Weighted Anderson clusters for the spin-1 Heisenberg double comb

Each cell n ∈ ℤ has spins aₙ, bₙ and cₙ of length 1 (ħ = 1), and

H = Σₙ [bₙ·bₙ₊₁ + aₙ·bₙ + bₙ·cₙ].

Bound the ground-state energy per cell, e, by sharing each coupling among its copies in a finite cluster, equally and then optimally.

Gaps and percentage ranges come from the printed, rounded bounds, and the ranges are rounded outwards (lower ends down, upper ends up).

If the translates of K add up to H, then e is at least K's lowest level. All bounds are verified and rounded outwards. On the consecutive sites b₁, c₁, a₂, b₂ (written b₁…b₂), equal shares give

K = b₁·b₂ + a₂·b₂ + b₁·c₁.

For total spin 0, with b₁ + c₁ of length 0, 1 or 2, the matrix is [[−4, 2√3/3, 0], [2√3/3, −5/2, √15/6], [0, √15/6, 1/2]]. The sectors of K begin at −2 − √7 ≈ −4.646 for total spin 0 (3 multiplets), −4.137 for 1 (6), −2.791 for 2 (6), −0.414 for 3 (3) and 3 for 4 (1). So e ≥ −4.646.

On a₁…b₂, equal shares give

K = b₁·b₂ + (1/2) (a₁·b₁ + a₂·b₂) + b₁·c₁.

The lowest sectors of K begin at −3.503 for total spin 0 (6 multiplets), −4.1324 for 1 (15), −3.792 for 2 (15) and −3.023 for 3 (10). So e ≥ −4.133.

The lowest multiplet has ⟨a₁·b₁⟩ = −1.07 and ⟨a₂·b₂⟩ = −1.60. To first order, moving part of a positive coupling to a copy with a higher mean raises the level. Optimizing and rounding gives

K = b₁·b₂ + a₁·b₁ + b₁·c₁.

The lowest sectors of K begin at −3 for total spin 0, −4 for 1, −4 for 2 and −4 for 3. So e ≥ −4. These shares leave a₂ out altogether.

Matrix-product states of bond dimension χ give e ≤ −3.618 (χ = 2), −3.681 (χ = 4), −3.705 (χ = 8), −3.712 (χ = 16), −3.713 (χ = 32) and −3.714 (χ = 48). For 8 of the 13 clusters tried, picked by their results, the table has the lower bound with equal shares, that level's total spin, and the bound with optimized shares. A gap is the distance to −3.714 as a fraction of |e| ≈ 3.714.

cluster | spins | states | equal shares | total spin | gap | optimized | gap | time
b₁…b₂ | 4 | 81 | −4.646 | 0 | 25% | −4.646 | 25% | 0.01 s
a₁…b₂ | 5 | 243 | −4.133 | 1 | 11% | −4 | 7.7% | 0.03 s
a₁…c₂ | 6 | 729 | −4 | 0 | 7.7% | −4 | 7.7% | 0.02 s
a₁…a₃ | 7 | 2187 | −4.00001 | 1 | 7.7% | −4.00001 | 7.7% | 0.02 s
b₁…b₃ | 7 | 2187 | −4.089 | 1 | 10% | −3.829 | 3.1% | 0.1 s
c₁…c₃ | 7 | 2187 | −4.00001 | 1 | 7.7% | −4.00001 | 7.7% | 0.02 s
a₁…b₃ | 8 | 6561 | −3.956 | 0 | 6.5% | −3.823 | 2.9% | 0.3 s
a₁…c₃ | 9 | 19683 | −3.839 | 1 | 3.4% | −3.798 | 2.3% | 0.5 s

So −3.798 ≤ e ≤ −3.714. The lower bound comes from the row a₁…c₃, whose shares are listed below. Optimized, b₁…b₃ already beats the −3.839 of nine spins with equal shares. The cluster a₁…a₃, which cuts b₀·b₁ on the left and b₂·b₃, a₃·b₃ on the right, leaves an optimized gap of 0.28601, which is 2.5 times the 0.115 of b₁…b₃, which cuts b₀·b₁, a₁·b₁ on the left and b₃·b₄, b₃·c₃ on the right. On b₁…b₃ optimizing gains 0.260. With the rest kept equal, reweighting bₙ·bₙ₊₁ alone recovers under 0.1% of the unrounded gain; aₙ·bₙ alone, 37%; bₙ·cₙ alone, 37% (separate gains need not add up).

On a₁…c₃, the rounded shares below, listed from left to right, prove e ≥ −3.798. At the optimum, some state of the lowest level gives all copies of a term one mean. The means are uncertified.

term | copies' means at equal shares | new shares | common mean at the optimum | trial state
bₙ·bₙ₊₁ | −1.13, −1.13 | 0.5, 0.5 | −1.080 | −0.978
aₙ·bₙ | −1.38, −1.29, −1.38 | 0.13, 0.74, 0.13 | −1.359 | −1.368
bₙ·cₙ | −1.38, −1.29, −1.38 | 0.13, 0.74, 0.13 | −1.359 | −1.368

The classical energy is −3, so fluctuations deepen it by 23.8 to 26.6%. Linear spin-wave theory gives −3.6688, above [−3.798, −3.714].

With coupling J on bₙ·cₙ, the cluster a₁…b₂ has these rounded best shares. The upper bounds use χ ≤ 16.

J | equal-share bound | shares of aₙ·bₙ | e ≥ | e ≤
0.25 | −3.149 | 0.75, 0.25 | −3.136 | −2.809
0.5 | −3.432 | 0.75, 0.25 | −3.389 | −3.076
1.5 | −4.925 | 1, 0 | −4.711 | −4.431
2 | −5.772 | 1, 0 | −5.486 | −5.208